5 bosons with Coulomb, linear and harmonic forces in 3D

In the 3D continuum (ħ = 1), 5 bosons have H = Σ pᵢ²/2 + Σ (−1/rᵢⱼ + rᵢⱼ + rᵢⱼ²), with 10 pairs. Bound the lowest energy E at zero total momentum.

Final and intermediate bounds are rounded outwards (lower ones down, upper ones up), with their coefficients rounded in the safe direction. Gaps come from the printed numbers.

1. Hall and Post's identity. At zero total momentum Σ pᵢ² = Σ (pᵢ − pⱼ)²/5, so H is 2/5 of a sum over pairs of h = −∇² − 5/(2r) + 5r/2 + 5r²/2.

2. A Coulomb envelope. Positive powers of r are convex in 1/r, so they lie above their tangents, and −∇² − g/r ≥ −g²/(2ℓ + 2)² at angular momentum ℓ.
Touching at r = 0.5, h ≥ −∇² + 4.375 − 3.75/r ≥ 4.375 − 3.75²/4 ≥ 0.859.
So E ≥ 4·0.859 ≥ 3.43.

3. Local energies. If φu > 0 and Q = r(h − ε)(φu)/φ ≥ 0, then h ≥ ε at that angular momentum, by Barta's inequality. The polynomial u is the series solution of Q = 0, cut off and rounded down.
ε = 2.18, φ = exp(−1.6r − 0.63r²): Q = −ru″ − (2 − 3.2r − 2.52r²)u′ + (0.7 − 0.96r − 1.532r² + 0.9124r³)u.
Then u = 1 + 0.35r gives Q ≥ 0.405r − 0.986r² + 0.376r³ + 0.319r⁴ ≥ r(r − 0.70)²(0.822 + 0.319r), term by term.
ε = 2.243, φ = exp(−2r − 0.63r²): Q = −ru″ − (2 − 4r − 2.52r²)u′ + (1.5 − 2.463r − 2.54r² + 0.9124r³)u.
Then u = 1 + 0.75r + 0.277r² gives Q ≥ 0.1342r² − 0.2788r³ − 0.01928r⁴ + 0.2527r⁵ ≥ r²(r − 0.64)²(0.304 + 0.2527r), term by term.
The first polynomial gives E ≥ 4·2.18 = 8.72, and the last E ≥ 4·2.243 ≥ 8.97.

4. A trial state. With all 5 in exp(−r²/2), the relative motion has the oscillator energy 6, half of it kinetic, and Σ⟨1/rᵢⱼ⟩ = 10·√(2/π) ≥ 7.9788, Σ⟨rᵢⱼ⟩ = 10·2√(2/π) ≤ 15.958 and Σ⟨rᵢⱼ²⟩ = 10·3 = 30.

5. The upper bound. Stretching that state by t gives ⟨H⟩ ≤ 3/t² − 7.9788/t + 15.958t + 30t². At t = 0.41, E ≤ 9.98.

Result: 8.97 ≤ E ≤ 9.98. Relative to the trial state's kinetic energy, 3/0.41² ≈ 17.8, the gaps are 36.8% (Coulomb envelope), 7.1% (first polynomial) and 5.7% (last polynomial). The pair's numerical solution, which guided each ε, would give 9.08 (uncertified).

Second case. 5 bosons have H = Σ pᵢ²/2 + Σ (−2/rᵢⱼ + rᵢⱼ + rᵢⱼ²/4), with 10 pairs.

1. Hall and Post's identity. At zero total momentum Σ pᵢ² = Σ (pᵢ − pⱼ)²/5, so H is 2/5 of a sum over pairs of h = −∇² − 5/r + 5r/2 + 5r²/8.

2. A Coulomb envelope.
Touching at r = 0.4, h ≥ −∇² + 2.3 − 5.48/r ≥ 2.3 − 5.48²/4 ≥ −5.208.
So E ≥ 4(−5.208) ≥ −20.84.

3. Local energies.
ε = −4.69, φ = exp(−3r − 0.19r²): Q = −ru″ − (2 − 6r − 0.76r²)u′ + (1 − 3.17r + 0.22r² + 0.4806r³)u.
Then u = 1 + 0.5r gives Q ≥ 0.33r − 0.985r² + 0.590r³ + 0.240r⁴ ≥ r(r − 0.61)²(0.882 + 0.240r), term by term.
ε = −4.633, φ = exp(−2.8r − 0.31r²): Q = −ru″ − (2 − 5.6r − 1.24r²)u′ + (0.6 − 1.347r − 0.972r² + 0.2406r³)u.
Then u = 1 + 0.3r + 0.0855r² gives Q ≥ 0.0048r² + 0.04587r³ − 0.01093r⁴ + 0.02057r⁵ ≥ 0, as 0.01093² ≤ 4·0.04587·0.02057.
The first polynomial gives E ≥ 4(−4.69) = −18.76, and the last E ≥ 4(−4.633) ≥ −18.54.

4. A trial state. As in the last case.

5. The upper bound. Stretching that state by t gives ⟨H⟩ ≤ 3/t² − 15.957/t + 15.958t + 15t²/2. At t = 0.33, E ≤ −14.72.

Result: −18.54 ≤ E ≤ −14.72. Relative to the trial state's kinetic energy, 3/0.33² ≈ 27.5, the gaps are 22.3% (Coulomb envelope), 14.7% (first polynomial) and 13.9% (last polynomial). The pair's numerical solution would give −18.47 (uncertified).

Third case. 5 bosons have H = Σ pᵢ²/2 + Σ (1/rᵢⱼ + 2rᵢⱼ + rᵢⱼ²/2), with 10 pairs.

1. Hall and Post's identity. At zero total momentum Σ pᵢ² = Σ (pᵢ − pⱼ)²/5, so H is 2/5 of a sum over pairs of h = −∇² + 5/(2r) + 5r + 5r²/4.

2. A Coulomb envelope.
Touching at r = 0.83, h ≥ −∇² + 10.883375 − 2.3739675/r ≥ 10.883375 − 2.3739675²/4 ≥ 9.4744.
So E ≥ 4·9.4744 ≥ 37.897.

3. Local energies.
ε = 10.9, φ = exp(−1.1r − 0.44r²): Q = −ru″ − (2 − 2.2r − 1.76r²)u′ + (4.7 − 9.47r + 3.064r² + 0.4756r³)u.
Then u = 1 + 2.3r gives Q ≥ 0.1 + 6.4r − 14.7r² + 7.52r³ + 1.09r⁴ ≥ r(r − 0.8283)²(9.3256 + 1.09r), term by term.
ε = 11.24, φ = exp(−1.7r − 0.44r²): Q = −ru″ − (2 − 3.4r − 1.76r²)u′ + (5.9 − 11.49r + 2.008r² + 0.4756r³)u.
Then u = 1 + 2.95r + 2.65r² gives Q ≥ 0.045r + 6.959r² − 14.73r³ + 6.724r⁴ + 1.260r⁵ ≥ r²(r − 0.88)²(8.94 + 1.260r), term by term.
ε = 11.38, φ = exp(−2.2r − 0.44r²): Q = −ru″ − (2 − 4.4r − 1.76r²)u′ + (6.9 − 13.58r + 1.128r² + 0.4756r³)u.
Then u = 1 + 3.45r + 4.23r² + 2.23r³ gives Q ≥ 0.025r + 6.636r³ − 12.10r⁴ + 4.527r⁵ + 1.060r⁶ ≥ r³(r − 0.992)²(6.630 + 1.060r), term by term.
ε = 11.475, φ = exp(−3.2r − 0.44r²): Q = −ru″ − (2 − 6.4r − 1.76r²)u′ + (8.9 − 19.075r − 0.632r² + 0.4756r³)u.
Then u = 1 + 4.45r + 8.168r² + 8.296r³ + 5.186r⁴ + 2.047r⁵ + 0.4750r⁶ gives Q ≥ 0.002r + 0.00985r² + 0.00756r³ + 0.017924r⁴ + 0.0004188r⁵ + 2.1026r⁶ − 2.8719r⁷ + 0.67335r⁸ + 0.22591r⁹ ≥ r⁶(r − 1.293)²(1.2575 + 0.22591r), term by term.
The first polynomial gives E ≥ 4·10.9 = 43.6, and the last E ≥ 4·11.475 = 45.9.

4. A trial state. With all 5 in exp(−r²/2), the relative motion has the oscillator energy 6, half of it kinetic, and Σ⟨1/rᵢⱼ⟩ = 10·√(2/π) ≤ 7.9789, Σ⟨rᵢⱼ⟩ = 10·2√(2/π) ≤ 15.958 and Σ⟨rᵢⱼ²⟩ = 10·3 = 30.

5. The upper bound. Stretching that state by t gives ⟨H⟩ ≤ 3/t² + 7.9789/t + 31.916t + 15t². At t = 0.6, E ≤ 46.182.

Result: 45.9 ≤ E ≤ 46.182. Relative to the trial state's kinetic energy, 3/0.6² ≈ 8.33, the gaps are 99.5% (Coulomb envelope), 31.0% (first polynomial) and 3.4% (last polynomial). The pair's numerical solution would give 45.933 (uncertified).